# A lower bound for every wave function made of electron pairs in fixed orbitals: two C–H σ bonds and one lone pair of the methyl anion with its C–H4 bond stretched to 1.30 Å

The methyl anion (CH₃⁻, SMILES [CH3-]), with its C–H4 bond stretched from 1.15 to 1.30 Å. Bond lengths in Å: C–H2 1.15. We keep 6 electrons in 5 delocalized RHF/def2-SVP orbitals, named by their main parts, and freeze the other 4. Filled in the mean field: 1 = σ(C–H2) + σ(C–H4) + sp(C), 2 = σ(C–H2) − σ(C–H4), 3 = sp(C). Empty: 4 = σ*(C–H4), 5 = σ*(C–H2). Only h_pp and the Coulomb and exchange integrals are kept, as no others matter below.

H = Σ h_pq E_pq + ½ Σ (pq|rs) (E_pq E_rs − δ_qr E_ps), where E_pq = a†_p↑ a_q↑ + a†_p↓ a_q↓. It is defined by these rounded integrals, in units of 5 millihartree, with h_pq = h_qp and (pq|rs) = (qp|rs) = (rs|pq). Any others are zero.
h11 = −518, h22 = −443, h33 = −417, h44 = −371, h55 = −355
(11|11) = 110, (11|22) = 93, (11|33) = 85, (11|44) = 96, (11|55) = 107, (22|22) = 93, (22|33) = 78, (22|44) = 97, (22|55) = 90, (33|33) = 101, (33|44) = 87, (33|55) = 87, (44|44) = 118, (44|55) = 88, (55|55) = 122
(12|12) = 25, (13|13) = 12, (14|14) = 13, (15|15) = 18, (23|23) = 5, (24|24) = 19, (25|25) = 14, (34|34) = 8, (35|35) = 7, (45|45) = 5

Proved bounds are rounded outwards, the gaps between them come from the printed numbers, and a number after “at most” is rounded up. Means, estimates and other approximate numbers below are rounded one at a time, so a list of them can miss its exact total in the last digit, and one that shows as zero may just be small.

Let E be the lowest energy of 6 electrons among states in which each of these orbitals is either empty or doubly occupied (seniority zero). They include perfect pairing, the antisymmetrized geminal power and pair coupled cluster in these orbitals, so a lower bound on E limits the expectation value of H in any of those wave functions.

## Pairs as hard-core bosons

Let b_p = a_p↓ a_p↑ and N_p = b_p†b_p, which is 0 or 1. The b of different orbitals commute, and b_p b_p† = 1 − N_p. On these states
H = Σ_p (2 h_pp + (pp|pp)) N_p + Σ_{p<q} (4 (pp|qq) − 2 K_pq) N_p N_q + Σ_{p<q} K_pq (b_p†b_q + b_q†b_p),
with K_pq = (pq|pq). Count departures from the mean-field state Φ by x_i = 1 − N_i for its filled orbitals and x_a = N_a for its empty ones. Then the first two sums are
D = −1512 + 288 x1 + 169 x2 + 115 x3 + 416 x4 + 470 x5 + 322 x1x2 + 316 x1x3 − 358 x1x4 − 392 x1x5 + 302 x2x3 − 350 x2x4 − 332 x2x5 − 332 x3x4 − 334 x3x5 + 342 x4x5

## A trial state

Moving a pair from i to a raises D by some Δ. If that were the only excitation, it would have the amplitude −t, with t = K/(Δ/2 + √(Δ²/4 + K²)), and would lower the energy by K t. These are the main ones.

| i → a | K | Δ | t | K t |
| --- | --- | --- | --- | --- |
| 1 → 4 | 13 | 346 | 0.038 | 0.49 |
| 1 → 5 | 18 | 366 | 0.049 | 0.88 |
| 2 → 4 | 19 | 235 | 0.0803 | 1.53 |
| 2 → 5 | 14 | 307 | 0.046 | 0.64 |
| 3 → 4 | 8 | 199 | 0.040 | 0.32 |
| 3 → 5 | 7 | 251 | 0.028 | 0.20 |

Tuning the amplitudes numerically for the lowest energy gives
ψ = exp(−0.03 b4†b1 − 0.05 b5†b1 − 0.08 b4†b2 − 0.04 b5†b2 − 0.04 b4†b3 − 0.02 b5†b3) Φ.
Summing exactly over its 10 configurations gives ⟨x⟩ ≈ (0.003, 0.008, 0.002, 0.009, 0.004). D has the mean −1508.384 and the hops −7.248, both rounded up, so E ≤ −1515.63.

## A nearly linear bound on D

The squares will need a positive multiple of each x, so first get rid of most of D's products. They are large, but they are nearly those of the square of the total charge. With y_i = −x_i and y_a = x_a, the sum Σ y is zero, so we may subtract (Σ λ_p y_p)(Σ y). That takes λ_p + λ_q from the coefficient of each y_p y_q, and λ_p from that of x_p, as x² = x. If every y_p y_q had the same coefficient, taking each λ to be half of it would remove them all. In general we tune the λ numerically for the best final bound, together with the bounds on the products that remain. That tuning allows the square of any combination of the b, or of the b†, and not only the simpler squares in the next section. Tuning the λ, with general squares and nothing rounded, reaches a lower bound of about −1515.86 (computed, not proved). With
λ = (168, 154, 148, 184, 178),
D = −1512 + 120 x1 + 15 x2 − 33 x3 + 232 x4 + 292 x5 − 6 x1x4 − 46 x1x5 − 12 x2x4 − 8 x3x5 − 20 x4x5
Drop the positive products. Bound each negative one by its own x, using x_p (1 − x_q) ≥ 0:
−6 x1x4 ≥ −6 x1, −46 x1x5 ≥ −46 x1, −12 x2x4 ≥ −12 x2, −8 x3x5 ≥ −8 x3, −20 x4x5 ≥ −20 x5
That leaves
D ≥ −1512 + 68 x1 + 3 x2 − 41 x3 + 232 x4 + 272 x5

## Squares that vanish to first order

To first order in its amplitudes, a state like ψ is annihilated by B_i = b_i† + Σ_a t_ia b_a† and by B_a = b_a + Σ_i t_ia b_i. Subtract Σ z_p B_p†B_p from H. That removes the hop between i and a exactly if t_ia = K_ia/(z_i + z_a). The squares of the B also contain z_p x_p + r_p (1 − x_p), where r_p = Σ_q z_q t_pq², which we round up, and the r are what lowers the bound. A hop c between two filled or two empty orbitals becomes a square when |c| (x_p + x_q) is added, so that is taken from the x too. The z should be as large as all this allows. Subtracting μ Σ y trades the filled orbitals' coefficients against the empty ones'. The numerically tuned value μ = 143 leaves room for
z = (175.9, 118.5, 86.3, 86.8, 126.3)
B1 = b1† + (13/262.7) b4† + (18/302.2) b5†
B2 = b2† + (19/205.3) b4† + (14/244.8) b5†
B3 = b3† + (8/173.1) b4† + (7/212.6) b5†
B4 = b4 + (13/262.7) b1 + (19/205.3) b2 + (8/173.1) b3
B5 = b5 + (18/302.2) b1 + (14/244.8) b2 + (7/212.6) b3

The squares' cross terms also change the hops between two filled or two empty orbitals, to c = K_pq − Σ_s z_s t_ps t_qs. The table below adds up their unrounded sizes for each orbital, and rounds up. The c are about
24.17 for 1–2, 11.55 for 1–3, 4.39 for 2–3, 3.72 for 4–5

| orbital | coefficient of x, with μ | z | r | sizes of its leftover hops | what is left |
| --- | --- | --- | --- | --- | --- |
| 1 | 211 | 175.9 | 0.661 | 35.73 | 0.031 |
| 2 | 146 | 118.5 | 1.157 | 28.57 | 0.087 |
| 3 | 102 | 86.3 | 0.323 | 15.95 | 0.073 |
| 4 | 89 | 86.8 | 1.631 | 3.73 | 0.101 |
| 5 | 129 | 126.3 | 1.106 | 3.73 | 0.076 |

No leftover is negative. Hence E ≥ −1512 − 0.661 − 1.157 − 0.323 − 1.631 − 1.106 = −1516.878.

The lower bound is at most 1.25 below the upper bound. Evaluating each nonnegative part in ψ shows where that slack lies.

| part | slack |
| --- | --- |
| the squares for the filled orbitals | 0.16 |
| the squares for the empty orbitals | 0.13 |
| the squares for the leftover hops | 0.76 |
| the products that were dropped or bounded | 0.18 |
| the leftover terms in x, and rounding | 0.01 |
| rounding of the total and of the rows above | 0.01 |

## Putting the other hops to work

A hop K between two filled or two empty orbitals was paid for by the plain square of b_p + b_q or its adjoint, which doesn't vanish on ψ. Use the square of B_p + B_q instead. It pays for part of the main hops as well, and should win back up to about K Σ_s (t_ps + t_qs)².

| hop | K | estimated gain |
| --- | --- | --- |
| 1–2 | 25 | 0.85 |
| 1–3 | 12 | 0.21 |
| 2–3 | 5 | 0.14 |
| 4–5 | 5 | 0.20 |

Do this for 1–2, 1–3, 2–3 and 4–5. So subtract Σ Z_pq B_p†B_q, where the matrix Z has z on its diagonal and these K off it, and is positive definite. The amplitudes must now solve Σ_j Z_ij t_ja + Σ_b t_ib Z_ba = K_ia, and r_p = Σ t_pq Z_qs t_sp. With μ = 137, take
z = (204.5, 139.8, 95.4, 95.2, 134.8)
B1 = b1† + 0.0348 b4† + 0.0483 b5†
B2 = b2† + 0.0754 b4† + 0.0447 b5†
B3 = b3† + 0.0371 b4† + 0.0261 b5†
B4 = b4 + 0.0348 b1 + 0.0754 b2 + 0.0371 b3
B5 = b5 + 0.0483 b1 + 0.0447 b2 + 0.0261 b3

The squares' cross terms also change the hops between two filled or two empty orbitals, to c = K_pq − Z_pq − Σ t_ps Z_su t_uq. The table below adds up their unrounded sizes for each orbital, and rounds up. The c are about
−0.57 for 1–2, −0.31 for 1–3, −0.44 for 2–3, −1.09 for 4–5

| orbital | coefficient of x, with μ | z | r | sizes of its leftover hops | what is left |
| --- | --- | --- | --- | --- | --- |
| 1 | 205 | 204.5 | 0.447 | 0.88 | 0.067 |
| 2 | 140 | 139.8 | 0.845 | 1.01 | 0.035 |
| 3 | 96 | 95.4 | 0.233 | 0.75 | 0.083 |
| 4 | 95 | 95.2 | 1.364 | 1.09 | 0.074 |
| 5 | 135 | 134.8 | 0.972 | 1.09 | 0.082 |

No leftover is negative. Rounding the amplitudes leaves hops between filled and empty orbitals whose sizes add up to at most 0.028. Hence E ≥ −1512 − 0.447 − 0.845 − 0.233 − 1.364 − 0.972 − 0.028 = −1515.889.

The lower bound is at most 0.26 below the upper bound. Evaluating each nonnegative part in ψ shows where that slack lies.

| part | slack |
| --- | --- |
| the squares for the filled orbitals | 0.02 |
| the squares for the empty orbitals | 0.02 |
| the squares for the leftover hops | 0.01 |
| the products that were dropped or bounded | 0.18 |
| the leftover terms in x, and rounding | 0.03 |

## Result

So, rounding outwards, −1515.89 ≤ E ≤ −1515.63 is proved for this Hamiltonian. The window is 0.26 wide (about 1.3 millihartree), against the 3.63 by which the upper bound lies below the mean-field determinant. Diagonalizing in floating point gives E ≈ −1515.65, which isn't part of the proof.

# The same method for two C–H σ bonds and one N–N π bond of the molecule N=NCO with its N1–N2 bond stretched to 1.70 Å

The molecule CH₄N₂O (SMILES N=NCO, with its heavy atoms numbered from the left), with its N1–N2 bond stretched from 1.21 to 1.70 Å. Bond lengths in Å: C–H6 1.11; C–H7 1.10. We keep 6 electrons in 6 localized RHF/cc-pVDZ orbitals, and freeze the other 26. Filled in the mean field: 1 = σ(C–H7), 2 = σ(C–H6), 3 = π(N1–N2). Empty: 4 = π*(N1–N2), 5 = σ*(C–H6), 6 = σ*(C–H7). Only h_pp and the Coulomb and exchange integrals are kept, as no others matter below.

H = Σ h_pq E_pq + ½ Σ (pq|rs) (E_pq E_rs − δ_qr E_ps), where E_pq = a†_p↑ a_q↑ + a†_p↓ a_q↓. It is defined by these rounded integrals, in millihartree, with h_pq = h_qp and (pq|rs) = (qp|rs) = (rs|pq). Any others are zero.
h11 = −2658, h22 = −2649, h33 = −1729, h44 = −1690, h55 = −1773, h66 = −1776
(11|11) = 702, (11|22) = 407, (11|33) = 220, (11|44) = 252, (11|55) = 415, (11|66) = 634, (22|22) = 689, (22|33) = 221, (22|44) = 264, (22|55) = 625, (22|66) = 413, (33|33) = 470, (33|44) = 463, (33|55) = 215, (33|66) = 216, (44|44) = 539, (44|55) = 254, (44|66) = 250, (55|55) = 619, (55|66) = 420, (66|66) = 628
(12|12) = 17, (13|13) = 2, (14|14) = 6, (15|15) = 20, (16|16) = 153, (23|23) = 7, (24|24) = 15, (25|25) = 150, (26|26) = 20, (34|34) = 174, (35|35) = 4, (36|36) = 1, (45|45) = 6, (46|46) = 3, (56|56) = 20

Let E be the lowest energy of 6 electrons among states in which each of these orbitals is either empty or doubly occupied (seniority zero).

## Pairs as hard-core bosons

On these states
H = Σ_p (2 h_pp + (pp|pp)) N_p + Σ_{p<q} (4 (pp|qq) − 2 K_pq) N_p N_q + Σ_{p<q} K_pq (b_p†b_q + b_q†b_p),
with K_pq = (pq|pq). Count departures from the mean-field state Φ by x_i = 1 − N_i for its filled orbitals and x_a = N_a for its empty ones. Then the first two sums are
D = −8871 + 2144 x1 + 2145 x2 + 1242 x3 + 685 x4 + 1745 x5 + 1780 x6 + 1594 x1x2 + 876 x1x3 − 996 x1x4 − 1620 x1x5 − 2230 x1x6 + 870 x2x3 − 1026 x2x4 − 2200 x2x5 − 1612 x2x6 − 1504 x3x4 − 852 x3x5 − 862 x3x6 + 1004 x4x5 + 994 x4x6 + 1640 x5x6

## A trial state

| i → a | K | Δ | t | K t |
| --- | --- | --- | --- | --- |
| 1 → 4 | 6 | 1833 | 0.003 | 0.0 |
| 1 → 5 | 20 | 2269 | 0.009 | 0.2 |
| 1 → 6 | 153 | 1694 | 0.0896 | 13.7 |
| 2 → 4 | 15 | 1804 | 0.008 | 0.1 |
| 2 → 5 | 150 | 1690 | 0.088 | 13.2 |
| 2 → 6 | 20 | 2313 | 0.009 | 0.2 |
| 3 → 4 | 174 | 423 | 0.3585 | 62.4 |
| 3 → 5 | 4 | 2135 | 0.002 | 0.0 |
| 3 → 6 | 1 | 2160 | 0.000 | 0.0 |

Tuning the amplitudes numerically for the lowest energy gives
ψ = exp(−0.01 b5†b1 − 0.09 b6†b1 − 0.01 b4†b2 − 0.09 b5†b2 − 0.01 b6†b2 − 0.36 b4†b3) Φ.
Summing exactly over its 15 configurations gives ⟨x⟩ ≈ (0.008, 0.008, 0.115, 0.115, 0.008, 0.008). D has the mean −8794.66 and the hops −165.86, both rounded up, so E ≤ −8960.5.

## A nearly linear bound on D

With y_i = −x_i and y_a = x_a, the sum Σ y is zero, so we may subtract (Σ λ_p y_p)(Σ y). Tuning the λ, with general squares and nothing rounded, reaches a lower bound of about −8961.1 (computed, not proved). With
λ = (806, 812, 58, 190, 814, 804),
D = −8871 + 1338 x1 + 1333 x2 + 1184 x3 + 495 x4 + 931 x5 + 976 x6 − 24 x1x2 + 12 x1x3 − 620 x1x6 − 24 x2x4 − 574 x2x5 + 4 x2x6 − 1256 x3x4 + 20 x3x5 + 22 x5x6
Keep each positive product k_ia x_i x_a whose filled and empty orbitals are joined by a hop, and drop the other positive products. Bound each negative one by its own x, using x_p (1 − x_q) ≥ 0:
−24 x1x2 ≥ −12 x1 − 12 x2, −620 x1x6 ≥ −99 x1 − 521 x6, −24 x2x4 ≥ −24 x2, −574 x2x5 ≥ −99 x2 − 475 x5, −1256 x3x4 ≥ −1256 x3
That leaves
D ≥ −8871 + 1227 x1 + 1198 x2 − 72 x3 + 495 x4 + 456 x5 + 455 x6 + 4 x2x6 + 20 x3x5

## Squares that vanish to first order

Subtract Σ z_p B_p†B_p from H. Subtract the square of b_i†b_a + t_ia too, with the weight k_ia, which uses up a kept product and costs k_ia t_ia². That removes the hop between i and a exactly if t_ia = K_ia/(z_i + z_a + k_ia). The numerically tuned value μ = 244 leaves room for
z = (1454, 1421, 200, 271, 203, 204)
B1 = b1† + (6/1725) b4† + (20/1657) b5† + (153/1658) b6†
B2 = b2† + (15/1692) b4† + (150/1624) b5† + (20/1629) b6†
B3 = b3† + (174/471) b4† + (4/423) b5† + (1/404) b6†
B4 = b4 + (6/1725) b1 + (15/1692) b2 + (174/471) b3
B5 = b5 + (20/1657) b1 + (150/1624) b2 + (4/423) b3
B6 = b6 + (153/1658) b1 + (20/1629) b2 + (1/404) b3

The squares' cross terms also change the hops between two filled or two empty orbitals, to c = K_pq − Σ_s z_s t_ps t_qs. The table below adds up their unrounded sizes for each orbital, and rounds up. The c are about
16.5 for 1–2, 1.6 for 1–3, 5.9 for 2–3, 4.1 for 4–5, 2.2 for 4–6, 16.8 for 5–6

| orbital | coefficient of x, with μ | z | r | sizes of its leftover hops | what is left |
| --- | --- | --- | --- | --- | --- |
| 1 | 1471 | 1454 | 1.78 | 18.2 | 0.58 |
| 2 | 1442 | 1421 | 1.79 | 22.5 | 0.29 |
| 3 | 172 | 200 | 37.01 | 7.6 | 1.41 |
| 4 | 251 | 271 | 27.43 | 6.3 | 1.13 |
| 5 | 212 | 203 | 12.36 | 20.9 | 0.46 |
| 6 | 211 | 204 | 12.6 | 19 | 0.6 |

No leftover is negative. The terms k t² add up to at most 0.01. Hence E ≥ −8871 − 1.78 − 1.79 − 37.01 − 27.43 − 12.36 − 12.6 − 0.01 = −8963.98.

The lower bound is at most 3.5 below the upper bound.

| part | slack |
| --- | --- |
| the squares for the filled orbitals | 0.1 |
| the squares for the empty orbitals | 0.1 |
| the squares for the leftover hops | 2.4 |
| the squares of the b_i†b_a + t | 0.0 |
| the products that were dropped or bounded | 0.5 |
| the leftover terms in x, and rounding | 0.4 |

## Putting the other hops to work

A hop K between two filled or two empty orbitals was paid for by the plain square of b_p + b_q or its adjoint, which doesn't vanish on ψ. Use the square of B_p + B_q instead.

| hop | K | estimated gain |
| --- | --- | --- |
| 1–2 | 17 | 0.4 |
| 1–3 | 2 | 0.3 |
| 2–3 | 7 | 1.1 |
| 4–5 | 6 | 0.9 |
| 4–6 | 3 | 0.4 |
| 5–6 | 20 | 0.4 |

Do this for 1–2, 1–3, 2–3, 4–5, 4–6 and 5–6. So subtract Σ Z_pq B_p†B_q, where the matrix Z has z on its diagonal and these K off it, and is positive definite. The amplitudes must now solve Σ_j Z_ij t_ja + Σ_b t_ib Z_ba + k_ia t_ia = K_ia, and r_p = Σ t_pq Z_qs t_sp. With μ = 252, take
z = (1479, 1450, 213, 268, 211, 211)
B1 = b1† + 0.0028 b4† + 0.0098 b5† + 0.0903 b6†
B2 = b2† + 0.0069 b4† + 0.09 b5† + 0.01 b6†
B3 = b3† + 0.3616 b4† + 0.0027 b5† − 0.0009 b6†
B4 = b4 + 0.0028 b1 + 0.0069 b2 + 0.3616 b3
B5 = b5 + 0.0098 b1 + 0.09 b2 + 0.0027 b3
B6 = b6 + 0.0903 b1 + 0.01 b2 − 0.0009 b3

The squares' cross terms also change the hops between two filled or two empty orbitals, to c = K_pq − Z_pq − Σ t_ps Z_su t_uq. The table below adds up their unrounded sizes for each orbital, and rounds up. The c are about
−0.6 for 1–2, −0.4 for 1–3, −0.9 for 2–3, −1.4 for 4–5, −0.5 for 4–6, −2.8 for 5–6

| orbital | coefficient of x, with μ | z | r | sizes of its leftover hops | what is left |
| --- | --- | --- | --- | --- | --- |
| 1 | 1479 | 1479 | 1.79 | 1 | 0.79 |
| 2 | 1450 | 1450 | 1.79 | 1.5 | 0.29 |
| 3 | 180 | 213 | 35.06 | 1.4 | 0.66 |
| 4 | 243 | 268 | 27.98 | 1.9 | 1.08 |
| 5 | 204 | 211 | 11.93 | 4.2 | 0.73 |
| 6 | 203 | 211 | 12.24 | 3.3 | 0.94 |

No leftover is negative. Rounding the amplitudes leaves hops between filled and empty orbitals whose sizes add up to at most 0.26. The terms k t² add up to at most 0.01. Hence E ≥ −8871 − 1.79 − 1.79 − 35.06 − 27.98 − 11.93 − 12.24 − 0.26 − 0.01 = −8962.06.

The lower bound is at most 1.6 below the upper bound.

| part | slack |
| --- | --- |
| the squares for the filled orbitals | 0.0 |
| the squares for the empty orbitals | 0.0 |
| the squares for the leftover hops | 0.4 |
| the squares of the b_i†b_a + t | 0.0 |
| the products that were dropped or bounded | 0.5 |
| the leftover terms in x, and rounding | 0.5 |
| rounding of the total and of the rows above | 0.2 |

## Testing a natural-orbital functional

Piris's functional PNOF7 prescribes the means of x_p x_q and b_p†b_q directly, without a wave function. Pair the orbitals as 1–6, 2–5 and 3–4, and let φ_p = √(⟨x_p⟩(1 − ⟨x_p⟩)). The two orbitals of a pair are excited together, with ⟨b_i†b_a⟩ = −φ_i. Orbitals of different pairs are excited independently, and yet have ⟨b_p†b_q⟩ = −φ_p φ_q. With ⟨x⟩ = 0.009, 0.01 and 0.118 for the pairs, which is near its minimum, and 0 for any other orbital, its energy is about −8964.2. That is below the bound, so no paired state has these means, and some part of the proof must be negative for them.

| part | value for PNOF7 |
| --- | --- |
| the squares for the filled orbitals | −2.3 |
| the squares for the empty orbitals | −1.6 |
| the squares for the leftover hops | 0.7 |
| the squares of the b_i†b_a + t | 0.0 |
| the products that were dropped or bounded | 0.5 |
| the leftover terms in x, and rounding | 0.5 |
| rounding of the total and of the rows above | 0.1 |

## Result

So, rounding outwards, −8962.1 ≤ E ≤ −8960.5 is proved for this Hamiltonian. The window is 1.6 millihartree wide, against the 89.5 by which the upper bound lies below the mean-field determinant. Diagonalizing in floating point gives E ≈ −8960.6, which isn't part of the proof.

# The same method for 6 electrons in 6 orbitals of the molecule N=NCO with its N1–N2 bond stretched to 3.10 Å

The molecule CH₄N₂O (SMILES N=NCO, with its heavy atoms numbered from the left), with its N1–N2 bond stretched from 1.21 to 3.10 Å. Bond lengths in Å: C–H6 1.11; C–H7 1.10. We keep 6 electrons in 6 localized RHF/cc-pVDZ orbitals, and freeze the other 26. Filled in the mean field: 1 = σ(C–H7), 2 = σ(C–H6), 3 = p(N1). Empty: 4 = p(N2), 5 = σ*(C–H6), 6 = σ*(C–H7). Only h_pp and the Coulomb and exchange integrals are kept, as no others matter below.

H = Σ h_pq E_pq + ½ Σ (pq|rs) (E_pq E_rs − δ_qr E_ps), where E_pq = a†_p↑ a_q↑ + a†_p↓ a_q↓. It is defined by these rounded integrals, in millihartree, with h_pq = h_qp and (pq|rs) = (qp|rs) = (rs|pq). Any others are zero.
h11 = −2469, h22 = −2442, h33 = −1600, h44 = −1366, h55 = −1586, h66 = −1594
(11|11) = 695, (11|22) = 405, (11|33) = 132, (11|44) = 290, (11|55) = 416, (11|66) = 632, (22|22) = 682, (22|33) = 124, (22|44) = 309, (22|55) = 623, (22|66) = 412, (33|33) = 669, (33|44) = 165, (33|55) = 122, (33|66) = 130, (44|44) = 716, (44|55) = 293, (44|66) = 285, (55|55) = 622, (55|66) = 422, (66|66) = 628
(12|12) = 17, (14|14) = 13, (15|15) = 20, (16|16) = 152, (24|24) = 23, (25|25) = 149, (26|26) = 19, (45|45) = 6, (46|46) = 4, (56|56) = 21

Let E be the lowest energy of 6 electrons among states in which each of these orbitals is either empty or doubly occupied (seniority zero).

## Pairs as hard-core bosons

On these states
H = Σ_p (2 h_pp + (pp|pp)) N_p + Σ_{p<q} (4 (pp|qq) − 2 K_pq) N_p N_q + Σ_{p<q} K_pq (b_p†b_q + b_q†b_p),
with K_pq = (pq|pq). Count departures from the mean-field state Φ by x_i = 1 − N_i for its filled orbitals and x_a = N_a for its empty ones. Then the first two sums are
D = −8366 + 2129 x1 + 2120 x2 + 1507 x3 + 968 x4 + 1756 x5 + 1794 x6 + 1586 x1x2 + 528 x1x3 − 1134 x1x4 − 1624 x1x5 − 2224 x1x6 + 496 x2x3 − 1190 x2x4 − 2194 x2x5 − 1610 x2x6 − 660 x3x4 − 488 x3x5 − 520 x3x6 + 1160 x4x5 + 1132 x4x6 + 1646 x5x6

## A trial state

| i → a | K | Δ | t | K t |
| --- | --- | --- | --- | --- |
| 1 → 4 | 13 | 1963 | 0.007 | 0.1 |
| 1 → 5 | 20 | 2261 | 0.009 | 0.2 |
| 1 → 6 | 152 | 1699 | 0.089 | 13.5 |
| 2 → 4 | 23 | 1898 | 0.012 | 0.3 |
| 2 → 5 | 149 | 1682 | 0.088 | 13.1 |
| 2 → 6 | 19 | 2304 | 0.008 | 0.2 |

Tuning the amplitudes numerically for the lowest energy gives
ψ = exp(−0.01 b4†b1 − 0.01 b5†b1 − 0.09 b6†b1 − 0.01 b4†b2 − 0.09 b5†b2 − 0.01 b6†b2) Φ.
Summing exactly over its 10 configurations gives ⟨x⟩ ≈ (0.008, 0.008, 0.000, 0.000, 0.008, 0.008). D has the mean −8338.0 and the hops −55.0, both rounded up, so E ≤ −8393.0.

## A nearly linear bound on D

With y_i = −x_i and y_a = x_a, the sum Σ y is zero, so we may subtract (Σ λ_p y_p)(Σ y). Tuning the λ, with general squares and nothing rounded, reaches a lower bound of about −8393.3 (computed, not proved). With
λ = (797, 791, −295, 337, 827, 819),
D = −8366 + 1332 x1 + 1329 x2 + 1802 x3 + 631 x4 + 929 x5 + 975 x6 − 2 x1x2 + 26 x1x3 − 608 x1x6 − 62 x2x4 − 576 x2x5 − 618 x3x4 + 44 x3x5 + 4 x3x6 − 4 x4x5 − 24 x4x6
Drop the positive products. Bound each negative one by its own x, using x_p (1 − x_q) ≥ 0:
−2 x1x2 ≥ −2 x1, −608 x1x6 ≥ −608 x6, −62 x2x4 ≥ −62 x4, −576 x2x5 ≥ −100 x2 − 476 x5, −618 x3x4 ≥ −618 x3, −4 x4x5 ≥ −4 x4, −24 x4x6 ≥ −24 x4
That leaves
D ≥ −8366 + 1330 x1 + 1229 x2 + 1184 x3 + 541 x4 + 453 x5 + 367 x6

## Squares that vanish to first order

Subtract Σ z_p B_p†B_p from H. That removes the hop between i and a exactly if t_ia = K_ia/(z_i + z_a). The numerically tuned value μ = −416 leaves room for
z = (904, 804, 767, 948, 851, 767)
B1 = b1† + (13/1852) b4† + (20/1755) b5† + (152/1671) b6†
B2 = b2† + (23/1752) b4† + (149/1655) b5† + (19/1571) b6†
B3 = b3†
B4 = b4 + (13/1852) b1 + (23/1752) b2
B5 = b5 + (20/1755) b1 + (149/1655) b2
B6 = b6 + (152/1671) b1 + (19/1571) b2

The squares' cross terms also change the hops between two filled or two empty orbitals, to c = K_pq − Σ_s z_s t_ps t_qs. The table below adds up their unrounded sizes for each orbital, and rounds up. The c are about
15.2 for 1–2, 0.0 for 1–3, 0.0 for 2–3, 5.0 for 4–5, 3.3 for 4–6, 19.2 for 5–6

| orbital | coefficient of x, with μ | z | r | sizes of its leftover hops | what is left |
| --- | --- | --- | --- | --- | --- |
| 1 | 914 | 904 | 6.51 | 15.2 | 1.31 |
| 2 | 813 | 804 | 7.18 | 15.2 | 0.98 |
| 3 | 768 | 767 | 0 | 0 | 1 |
| 4 | 957 | 948 | 0.19 | 8.3 | 0.89 |
| 5 | 869 | 851 | 6.64 | 24.2 | 0.44 |
| 6 | 783 | 767 | 7.6 | 22.5 | 1.1 |

No leftover is negative. Hence E ≥ −8366 − 6.51 − 7.18 − 0.19 − 6.64 − 7.6 = −8394.12.

The lower bound is at most 1.2 below the upper bound.

| part | slack |
| --- | --- |
| the squares for the filled orbitals | 0.0 |
| the squares for the empty orbitals | 0.0 |
| the squares for the leftover hops | 0.8 |
| the products that were dropped or bounded | 0.2 |
| the leftover terms in x, and rounding | 0.1 |
| rounding of the total and of the rows above | 0.1 |

## Putting the other hops to work

A hop K between two filled or two empty orbitals was paid for by the plain square of b_p + b_q or its adjoint, which doesn't vanish on ψ. Use the square of B_p + B_q instead.

| hop | K | estimated gain |
| --- | --- | --- |
| 1–2 | 17 | 0.4 |
| 4–5 | 6 | 0.1 |
| 4–6 | 4 | 0.0 |
| 5–6 | 21 | 0.4 |

Do this for 1–2, 4–5, 4–6 and 5–6. So subtract Σ Z_pq B_p†B_q, where the matrix Z has z on its diagonal and these K off it, and is positive definite. The amplitudes must now solve Σ_j Z_ij t_ja + Σ_b t_ib Z_ba = K_ia, and r_p = Σ t_pq Z_qs t_sp. With μ = −405, take
z = (929, 828, 778, 944, 861, 776)
B1 = b1† + 0.0066 b4† + 0.0093 b5† + 0.0889 b6†
B2 = b2† + 0.0126 b4† + 0.088 b5† + 0.0097 b6†
B3 = b3†
B4 = b4 + 0.0066 b1 + 0.0126 b2
B5 = b5 + 0.0093 b1 + 0.088 b2
B6 = b6 + 0.0889 b1 + 0.0097 b2

The squares' cross terms also change the hops between two filled or two empty orbitals, to c = K_pq − Z_pq − Σ t_ps Z_su t_uq. The table below adds up their unrounded sizes for each orbital, and rounds up. The c are about
−1.6 for 1–2, 0.0 for 1–3, 0.0 for 2–3, −1.0 for 4–5, −0.7 for 4–6, −1.6 for 5–6

| orbital | coefficient of x, with μ | z | r | sizes of its leftover hops | what is left |
| --- | --- | --- | --- | --- | --- |
| 1 | 925 | 929 | 6.29 | 1.7 | 0.59 |
| 2 | 824 | 828 | 6.95 | 1.7 | 1.25 |
| 3 | 779 | 778 | 0 | 0 | 1 |
| 4 | 946 | 944 | 0.18 | 1.7 | 0.48 |
| 5 | 858 | 861 | 6.53 | 2.6 | 0.93 |
| 6 | 772 | 776 | 7.45 | 2.3 | 1.15 |

No leftover is negative. Rounding the amplitudes leaves hops between filled and empty orbitals whose sizes add up to at most 0.21. Hence E ≥ −8366 − 6.29 − 6.95 − 0.18 − 6.53 − 7.45 − 0.21 = −8393.61.

The lower bound is at most 0.7 below the upper bound.

| part | slack |
| --- | --- |
| the squares for the filled orbitals | 0.0 |
| the squares for the empty orbitals | 0.0 |
| the squares for the leftover hops | 0.1 |
| the products that were dropped or bounded | 0.2 |
| the leftover terms in x, and rounding | 0.3 |
| rounding of the total and of the rows above | 0.1 |

## Testing a natural-orbital functional

Piris's functional PNOF7 prescribes the means of x_p x_q and b_p†b_q directly, without a wave function. Pair the orbitals as 1–6 and 2–5, and let φ_p = √(⟨x_p⟩(1 − ⟨x_p⟩)). With ⟨x⟩ = 0.009 and 0.008 for the pairs, which is near its minimum, and 0 for any other orbital, its energy is about −8393.8. That is very close to the proved bound, so we draw no conclusion from it.

## Result

So, rounding outwards, −8393.7 ≤ E ≤ −8393.0 is proved for this Hamiltonian. The window is 0.7 millihartree wide, against the 27 by which the upper bound lies below the mean-field determinant. Diagonalizing in floating point gives E ≈ −8393.2, which isn't part of the proof.